Lower bounds from spin-reflection positivity for a C₉H₉ non-Kekulé triradical with one square in the extended Hubbard model

The molecule is C₉H₉, with the SMILES [CH2]C(=C)C1=C([CH2])C=C1[CH2]. Its nine carbons, numbered in that order, have one π orbital each, and the nine bonds are 1–2–3, 4–5–6, 7–8–9, 2–4, 4–8 and 5–7. The Hamiltonian is H = −t Σ hᵢⱼ + U Σ nᵢ↑nᵢ↓ + V Σ (nᵢ − 1)(nⱼ − 1), where hᵢⱼ = Σσ (c†ᵢσ cⱼσ + h.c.) hops along a bond. Here t = 1, U = 3 and V = 0.5 on the bonds, so energies are in units of t.

E(M) is the lowest energy of this finite lattice model with nine π electrons and Sᶻ = M, that is, with total spin at least M. We certify these energies and the spin gap.

Bounds are rounded outwards (lower ones down, upper ones up), unless marked ≈. Differences and percentages come from the printed numbers, and errors marked < are rounded up.

Atoms 1, 3, 4, 6, 7 and 9 form one sublattice, against three in the other, and we start from half the difference, M = 3/2. Exchange particles and holes for the down spins, with a sign on one sublattice. A state becomes an 84×84 matrix W, indexed by the occupations a of six up electrons and b of six down holes. H acts as L(W) = TW + WT + D∘W, where T is the spinless hopping, ∘ multiplies entries, and D(a, b) = ½Σᵢⱼ Vᵢⱼ(aᵢ − bᵢ)(aⱼ − bⱼ) with Vᵢᵢ = 3. Moving one electron from atom 1 to 2 costs D = 3 − 0.5 = 2.5. The matrix V has no eigenvalue below 1.80, so the cross term −a·Vb is minus a Gram matrix.

Replacing a Hermitian W by |W| can't raise that term and changes no other, so some lowest state has W₀ ⪰ 0 (Lieb). If W ≻ 0 and L(W) ⪰ eW, then E(3/2) tr(W₀W) = tr(W₀L(W)) ≥ e tr(W₀W). This matrix form of Barta's bound needs only 84×84 factorizations for 7,056 amplitudes. The Hückel levels are ±2.394, ±1.506, ±1 and 0 (three times). W = 1 has L(W) = 2T, so the lowest six give e ≈ 2×(−4.900) = −9.800. The best determinant found gives −5.50761 and a converged Lanczos vector −5.98716. Errors below are measured from the latter, as shares of the correlation energy between the two, 0.47955.

The matrix exp(−βT) is a projected spin-density-wave state, and multiplying its entries by exp(−gD), a Jastrow factor, keeps it positive. With tr W² = 1 and δ = 10⁻⁷ added to the diagonal, the largest e and the Rayleigh quotient bracket E(3/2) (a dash is below −100):

β | g = 0 | g = 0.05 | g = 0.1 | g = 0.2 | g = 0.3
0.3 | [−7.4, −3.9] | [−7.6, −3.6] | [−7.8, −3.3] | [−8.1, −2.7] | [−8.4, −2.2]
0.5 | [−7.4, −4.9] | [−6.82, −4.7] | [−6.97, −4.5] | [−7.4, −3.9] | [−7.8, −3.3]
0.7 | [−24, −5.25] | [−8.8, −5.24] | [−6.58, −5.13] | [−6.92, −4.7] | [−7.4, −4.1]
1.5 | [–, −5.23] | [−35, −5.53] | [−13.5, −5.71] | [−6.67, −5.74] | [−6.85, −5.40]
3 | [–, −4.99] | [−47, −5.37] | [−21, −5.65] | [−11.2, −5.87] | [−9.0, −5.69]
10 | [–, −4.9] | [−90, −5.30] | [–, −5.59] | [–, −5.85] | [–, −5.69]

The best lower bound here, at β = 0.7 and g = 0.1, errs by 124%, and the best upper bound, at β = 3 and g = 0.2, by 24%. The latter state's own lower bound is worse than that of W = 1. Lanczos vectors grown from W = 1 needn't be positive, so δ is tuned for their lower bounds.

steps | least eigenvalue of W | δ | E(3/2) ≥ | error | E(3/2) ≤ | error
4 | −0.03 | 0.1 | −6.95 | 201% | −5.079 | 189%
8 | −0.02 | 0.3 | −7.14 | 240% | −5.927 | 13%
12 | −0.003 | 0.03 | −7.03 | 217% | −5.9858 | 0.28%
16 | 5×10⁻⁵ | 3×10⁻⁴ | −6.24 | 53% | −5.98716 | <0.003%

After 60 Lanczos steps, W's eigenvalues begin 0.919, 0.213, 0.179, 0.143 and 0.120. With δ = 10⁻⁹ it proves −5.98718 ≤ E(3/2) ≤ −5.98716, in 0.06 s. Other sectors go the same way.

M | size of W | free electrons | E(M) ≥ | E(M) ≤ | E(M) − E(M − 1)
1/2 | 126 | −9.800 | −5.9872 | −5.9871 | –
3/2 | 84 | −9.800 | −5.9872 | −5.9871 | [−0.0001, 0.0001]
5/2 | 36 | −7.800 | −4.7461 | −4.7460 | [1.2410, 1.2412]
7/2 | 9 | −4.788 | −2.9057 | −2.9056 | [1.8403, 1.8405]
9/2 | 1 | 0.000 | 0.0000 | 0.0000 | [2.9056, 2.9057]

So E(3/2) belongs to a quartet, no state lies more than 0.0001 below it, and the lowest state of higher spin is 1.2410 to 1.2412 above it, against 2.000 for free electrons.